Supersymmetric fermions on a graph of seven sites and ten bonds

Spinless fermions may not occupy both ends of a bond, and the bonds are 1–2, 2–3, 2–4, 2–5, 2–6, 2–7, 4–5, 4–7, 5–6, 6–7. Pᵢ projects on the states with all neighbours of i empty, and H = Σᵢ λᵢ²Pᵢ + Σ λᵢλⱼ(Pᵢc†ᵢcⱼPⱼ + h.c.), the second sum over bonds. Find the lowest eigenvalue E₀, and the particle numbers N at which it occurs, for
  (a) λ = (2, 1, 2, 3, 3, 3, 3)
  (b) λ = (1, 3, 1, 3, 3, 3, 3)
  (c) λ = (1, 2, 1, 1, 1, 1, 1)

(a) Q = Σ λᵢcᵢPᵢ has Q² = 0 and QQ† + Q†Q = H. So H ≥ 0, and Q pairs every state of positive energy with one of the other parity. Counting configurations by N gives Witten's index 1 − 7 + 11 − 8 + 2 = −1, so E₀ = 0. With kets listing the occupied sites, created in ascending order, Q|i⟩ = λᵢ|∅⟩ and
  Q|13⟩ = −2|1⟩ + 2|3⟩; Q|14⟩ = −3|1⟩ + 2|4⟩; Q|15⟩ = −3|1⟩ + 2|5⟩; Q|16⟩ = −3|1⟩ + 2|6⟩; Q|17⟩ = −3|1⟩ + 2|7⟩; Q|34⟩ = −3|3⟩ + 2|4⟩; Q|35⟩ = −3|3⟩ + 2|5⟩; Q|36⟩ = −3|3⟩ + 2|6⟩; Q|37⟩ = −3|3⟩ + 2|7⟩; Q|46⟩ = −3|4⟩ + 3|6⟩; Q|57⟩ = −3|5⟩ + 3|7⟩
  Q|134⟩ = 3|13⟩ − 2|14⟩ + 2|34⟩; Q|135⟩ = 3|13⟩ − 2|15⟩ + 2|35⟩; Q|136⟩ = 3|13⟩ − 2|16⟩ + 2|36⟩; Q|137⟩ = 3|13⟩ − 2|17⟩ + 2|37⟩; Q|146⟩ = 3|14⟩ − 3|16⟩ + 2|46⟩; Q|157⟩ = 3|15⟩ − 3|17⟩ + 2|57⟩; Q|346⟩ = 3|34⟩ − 3|36⟩ + 2|46⟩; Q|357⟩ = 3|35⟩ − 3|37⟩ + 2|57⟩
  Q|1346⟩ = −3|134⟩ + 3|136⟩ − 2|146⟩ + 2|346⟩; Q|1357⟩ = −3|135⟩ + 3|137⟩ − 2|157⟩ + 2|357⟩
On N = 1 to 4, Q has the ranks 1, 5, 6, 2, whatever the λ, as rescaling each ket by the product of its λᵢ shows. A sector has as many zero-energy states as configurations, minus the ranks of Q into it and out of it. At N = 1 the number of zero-energy states is 7 − 1 − 5 = 1, namely 2|1⟩ − 44|2⟩ + 2|3⟩ + 3|4⟩ + 3|5⟩ + 3|6⟩ + 3|7⟩. On that state Q gives the coefficients 4 − 44 + 4 + 9 + 9 + 9 + 9 on |∅⟩, and Q† gives −4 + 4 on |13⟩, −6 + 6 on |14⟩, −6 + 6 on |15⟩, −6 + 6 on |16⟩, −6 + 6 on |17⟩, −6 + 6 on |34⟩, −6 + 6 on |35⟩, −6 + 6 on |36⟩, −6 + 6 on |37⟩, −9 + 9 on |46⟩, −9 + 9 on |57⟩. All these sums vanish. So E₀ = 0, and it occurs only at N = 1.

(b) Now
  Q|13⟩ = −|1⟩ + |3⟩; Q|14⟩ = −3|1⟩ + |4⟩; Q|15⟩ = −3|1⟩ + |5⟩; Q|16⟩ = −3|1⟩ + |6⟩; Q|17⟩ = −3|1⟩ + |7⟩; Q|34⟩ = −3|3⟩ + |4⟩; Q|35⟩ = −3|3⟩ + |5⟩; Q|36⟩ = −3|3⟩ + |6⟩; Q|37⟩ = −3|3⟩ + |7⟩; Q|46⟩ = −3|4⟩ + 3|6⟩; Q|57⟩ = −3|5⟩ + 3|7⟩
  Q|134⟩ = 3|13⟩ − |14⟩ + |34⟩; Q|135⟩ = 3|13⟩ − |15⟩ + |35⟩; Q|136⟩ = 3|13⟩ − |16⟩ + |36⟩; Q|137⟩ = 3|13⟩ − |17⟩ + |37⟩; Q|146⟩ = 3|14⟩ − 3|16⟩ + |46⟩; Q|157⟩ = 3|15⟩ − 3|17⟩ + |57⟩; Q|346⟩ = 3|34⟩ − 3|36⟩ + |46⟩; Q|357⟩ = 3|35⟩ − 3|37⟩ + |57⟩
  Q|1346⟩ = −3|134⟩ + 3|136⟩ − |146⟩ + |346⟩; Q|1357⟩ = −3|135⟩ + 3|137⟩ − |157⟩ + |357⟩
On N = 1 to 4, Q has the ranks 1, 5, 6, 2. At N = 1 the number of zero-energy states is 7 − 1 − 5 = 1, namely 3|1⟩ − 38|2⟩ + 3|3⟩ + 9|4⟩ + 9|5⟩ + 9|6⟩ + 9|7⟩. On that state Q gives the coefficients 3 − 114 + 3 + 27 + 27 + 27 + 27 on |∅⟩, and Q† gives −3 + 3 on |13⟩, −9 + 9 on |14⟩, −9 + 9 on |15⟩, −9 + 9 on |16⟩, −9 + 9 on |17⟩, −9 + 9 on |34⟩, −9 + 9 on |35⟩, −9 + 9 on |36⟩, −9 + 9 on |37⟩, −27 + 27 on |46⟩, −27 + 27 on |57⟩. All these sums vanish. So E₀ = 0, and it occurs only at N = 1.

(c) Now
  Q|13⟩ = −|1⟩ + |3⟩; Q|14⟩ = −|1⟩ + |4⟩; Q|15⟩ = −|1⟩ + |5⟩; Q|16⟩ = −|1⟩ + |6⟩; Q|17⟩ = −|1⟩ + |7⟩; Q|34⟩ = −|3⟩ + |4⟩; Q|35⟩ = −|3⟩ + |5⟩; Q|36⟩ = −|3⟩ + |6⟩; Q|37⟩ = −|3⟩ + |7⟩; Q|46⟩ = −|4⟩ + |6⟩; Q|57⟩ = −|5⟩ + |7⟩
  Q|134⟩ = |13⟩ − |14⟩ + |34⟩; Q|135⟩ = |13⟩ − |15⟩ + |35⟩; Q|136⟩ = |13⟩ − |16⟩ + |36⟩; Q|137⟩ = |13⟩ − |17⟩ + |37⟩; Q|146⟩ = |14⟩ − |16⟩ + |46⟩; Q|157⟩ = |15⟩ − |17⟩ + |57⟩; Q|346⟩ = |34⟩ − |36⟩ + |46⟩; Q|357⟩ = |35⟩ − |37⟩ + |57⟩
  Q|1346⟩ = −|134⟩ + |136⟩ − |146⟩ + |346⟩; Q|1357⟩ = −|135⟩ + |137⟩ − |157⟩ + |357⟩
On N = 1 to 4, Q has the ranks 1, 5, 6, 2. At N = 1 the number of zero-energy states is 7 − 1 − 5 = 1, namely |1⟩ − 3|2⟩ + |3⟩ + |4⟩ + |5⟩ + |6⟩ + |7⟩. On that state Q gives the coefficients 1 − 6 + 1 + 1 + 1 + 1 + 1 on |∅⟩, and Q† gives −1 + 1 on |13⟩, −1 + 1 on |14⟩, −1 + 1 on |15⟩, −1 + 1 on |16⟩, −1 + 1 on |17⟩, −1 + 1 on |34⟩, −1 + 1 on |35⟩, −1 + 1 on |36⟩, −1 + 1 on |37⟩, −1 + 1 on |46⟩, −1 + 1 on |57⟩. All these sums vanish. So E₀ = 0, and it occurs only at N = 1.